A Delsarte–Yudin test of the harmonic frame {0, 1, 2, 4, 7, 13} modulo 20 as a ground state of exp(−2r²) on ℂP⁵

N = 20 pure states of a system with 6 levels act as classical particles. Unit vectors x and y have the distance r = √(1 − |⟨x,y⟩|²). The energy E sums exp(−2r²) over all 190 pairs, and E₀ is its minimum. The candidate is the states with amplitudes ω^(ja)/√6, where ω = exp(2πi/20), a runs over 0, 1, 2, 4, 7, 13, and j = 0, …, 19.

Bounds are rounded outwards (lower ones down, upper ones up). Unlike other decimals, differences from a bound (also as percentages) use its printed value, and shares of the slack are rounded so that they add up.

Among the a, the differences 1, 2, …, 10 modulo 20 occur 2, 2, 2, 1, 1, 2, 2, 1, 2, 0 times. So |Σ ω^(ja)|² = 7, 5, 7, 1, 2, 5, 7, 1, 7, 0 for j = 1, …, 10, and dividing by 36 gives the squared overlaps.

With t = |⟨x,y⟩|², a pair has f(t) = exp(2t − 2). The zonal polynomials of ℂP⁵ are P₁ = (6t − 1)/5, P₂ = (28t² − 14t + 1)/15, P₃ = (120t³ − 108t² + 24t − 1)/35, … Decimals are calculated from unrounded values, and then rounded.
t | partners n | f | P₁ | P₂ | P₃
0 | 1 | 0.135335 | −1/5 | 1/15 | −1/35
1/36 | 4 | 0.143067 | −1/6 | 41/972 | −23/1944
1/18 | 2 | 0.15124 | −2/15 | 5/243 | 1/1701
5/36 | 4 | 0.178669 | −1/30 | −131/4860 | 1111/68040
7/36 | 8 | 0.199666 | 1/30 | −43/972 | 181/13608
So E/N = ½ Σ n f = 1.66104. The candidate's structure factors S_k = 1 + Σ n P_k are S₁ = 0, S₂ = 22/27, S₃ = 622/567, so it's a 1-design. Any configuration's S_k are sums of squares, and for h = Σ c_k P_k,
2E/N = 20c₀ − h(1) + Σ n (f − h) + Σ_(k≥1) c_k S_k.
A bound needs h ≤ f and c₁, c₂, … ≥ 0.

With S₁ = 0 the 19 partners have the mean t = 7/57, so Jensen's inequality suggests a tangent there. At t = 7/57, f = 0.173013 and f′ = 0.346027, so the tangent is h = 0.18819 + 0.288356 P₁. The slack f − h = (t − 7/57)² f⁽²⁾(ξ)/2 is nonnegative, like every derivative of f. Hence E₀/N ≥ (20c₀ − h(1))/2 ≈ (20 × 0.18819 − 0.476546)/2, and
1.6436 ≤ E₀/N ≤ 1.6611.

These bounds differ by 0.0175, which is 8.1% of the 0.215 saved over random positions. Of the slack, 13.8% comes from t = 0, 33.7% from t = 1/36, 8.6% from t = 1/18, 1.1% from t = 5/36 and 42.8% from t = 7/36. The candidate is not a ground state: numerical descent reaches a verified E/N ≤ 1.6437, which is below the candidate's E/N by 0.0173, or 99% of the gap. So 1.6436 ≤ E₀/N ≤ 1.6437.